Local energies of the spin-1 Ising comb with a field along x and a field along z

Each cell n ∈ ℤ has spins aₙ and bₙ of length 1 (ħ = 1), and

H = Σₙ [aᶻₙaᶻₙ₊₁ − aᶻₙbᶻₙ − 2 (aˣₙ + bˣₙ) − aᶻₙ − bᶻₙ].

Bound the ground-state energy per cell, e, by Barta's inequality with Jastrow functions.

Bounds are rounded outwards (lower ones down, upper ones and ⟨H⟩ up). Gaps come from the printed bounds.

No off-diagonal element in the z basis is positive. The ground state is then nonnegative, so for any ψ > 0, e is an average of the local energy Hψ/ψ per cell over configurations, and at least its minimum. For spins of length s and z component m, put ψ = φ Π √binomial(2s, s + m). A step from m to m ± 1 then contributes s ∓ m in place of a square root. A pattern lists the sites in the order a₁, b₁, a₂, … and repeats. In patterns, +, 0 and − are m = 1, 0 and −1.

For φ = 1 the local energy is −6 on ++, −4 on +0, −2 on +−, −5 on 0+ and −5.5 on ++00, and a search of all patterns finds nothing lower than −6.

For φ = Πₙ u^(aᶻₙ) v^(bᶻₙ) w^((aᶻₙ)²) t^((bᶻₙ)²), lowering aᶻₙ multiplies φ by u⁻¹ w^(−2aᶻₙ + 1); lowering bᶻₙ, by v⁻¹ t^(−2bᶻₙ + 1) (with the values before the move).

pattern | local energy | at u = 5/4, v = 7/5, w = 7/5, t = 7/6
++ | −2 − 2(u⁻¹w⁻¹ + v⁻¹t⁻¹) | −4.3673
+0 | −2u⁻¹w⁻¹ − v⁻¹t − vt | −3.6095
+− | 2 − 2(u⁻¹w⁻¹ + vt⁻¹) | −1.5429
0+ | −1 − u⁻¹w − 2v⁻¹t⁻¹ − uw | −5.0945
00 | −u⁻¹w − v⁻¹t − vt − uw | −5.3367
++00 | −1.5 − u⁻¹w⁻¹ − 0.5(u⁻¹w + v⁻¹t + vt + uw) − v⁻¹t⁻¹ | −5.35201
++−0 | −2 − u⁻¹w⁻¹ − v⁻¹t⁻¹ − 0.5(v⁻¹t + vt) − uw⁻¹ | −5.3099
++−− | −2 − u⁻¹w⁻¹ − v⁻¹t⁻¹ − vt⁻¹ − uw⁻¹ | −5.2765

Each piece of the local energy depends on at most three consecutive spins, so a configuration is a path through overlapping words, and the lowest is a cycle. The table shows a few, including the lowest from a search of them all, the pattern ++00, so e ≥ −5.3521.

For φ = Πₙ u^(aᶻₙ) v^(bᶻₙ) w^((aᶻₙ)²) t^(aᶻₙbᶻₙ), lowering aᶻₙ multiplies φ by u⁻¹ w^(−2aᶻₙ + 1) t^(−bᶻₙ); lowering bᶻₙ, by v⁻¹ t^(−aᶻₙ).

pattern | local energy | at u = 15/13, v = 13/8, w = 14/11, t = 13/10
++ | −2 − 2(u⁻¹w⁻¹t⁻¹ + v⁻¹t⁻¹) | −3.9944
+0 | −2u⁻¹w⁻¹ − v⁻¹t⁻¹ − vt | −3.9478
+− | 2 − 2(u⁻¹w⁻¹t + vt) | −3.9955
0+ | −1 − u⁻¹wt⁻¹ − 2v⁻¹ − uwt | −4.9883
++0+ | −2 − u⁻¹w⁻¹t⁻¹ − 0.5(u⁻¹wt⁻¹ + uwt) − v⁻¹t⁻¹ − v⁻¹ | −4.9914
++−+ | −2 − u⁻¹w⁻¹t⁻¹ − v⁻¹t⁻¹ − v⁻¹t − uw⁻¹t | −4.9758
++−0 | −2 − u⁻¹w⁻¹t⁻¹ − v⁻¹t⁻¹ − 0.5(v⁻¹t + vt⁻¹) − uw⁻¹ | −4.9288
++−− | −2 − u⁻¹w⁻¹t⁻¹ − v⁻¹t⁻¹ − vt⁻¹ − uw⁻¹t⁻¹ | −4.9446
+00+ | −1 − u⁻¹w⁻¹ − 0.5(u⁻¹wt⁻¹ + v⁻¹t⁻¹ + vt + uwt) − v⁻¹ | −4.9681
+−0+ | −u⁻¹w⁻¹t − 0.5(u⁻¹wt⁻¹ + uwt) − v⁻¹ − vt | −4.99191

With words of three spins, the search finds no cycle below the pattern +−0+, so e ≥ −4.9920.

A matrix-product state of bond dimension 16 gives e ≤ −4.602. Each row below optimizes one factor for every product of z components of its type. Distances count places in the order above. The factors printed above were simplified, so a row of the same type can do better. A gap is the distance to −4.602 as a fraction of |e| ≈ 4.602.

products | factors | e ≥ | gap | some lowest patterns | ⟨H⟩ in ψ | time
one site | 4 | −5.328 | 16% | ++00, ++−0, ++−− | −4.353 | 0.02 s
pairs, distance ≤ 1 | 6 | −4.962 | 7.8% | ++0+, ++−+, ++−0 | −4.500 | 0.02 s
pairs, distance ≤ 2 | 8 | −4.679 | 1.7% | 0+, −+, ++0+ | −4.5991 | 0.03 s
pairs, distance ≤ 3 | 10 | −4.678 | 1.7% | 0+, −+, ++0+ | −4.6001 | 0.06 s
pairs, distance ≤ 4 | 12 | −4.641 | 0.85% | ++0+, ++0+++00, +++0++−+0+−− | not computed | 0.9 s
degree ≤ 4, distance ≤ 1 | 12 | −4.943 | 7.4% | ++0+, ++00, ++0− | −4.501 | 0.05 s
degree ≤ 4, distance ≤ 2 | 28 | −4.658 | 1.2% | ++, 0+, +++0 | −4.5997 | 0.3 s

So local energies and that state give −4.641 ≤ e ≤ −4.602. The lower bound comes from the optimized factors of the row “pairs, distance ≤ 4”, by a separate certificate that is not printed. For comparison, locally translation-invariant density matrices on four spins give e ≥ −4.651 (0.05 s), a gap of 0.049, which is 1.3 times wider than the 0.039 of local energies.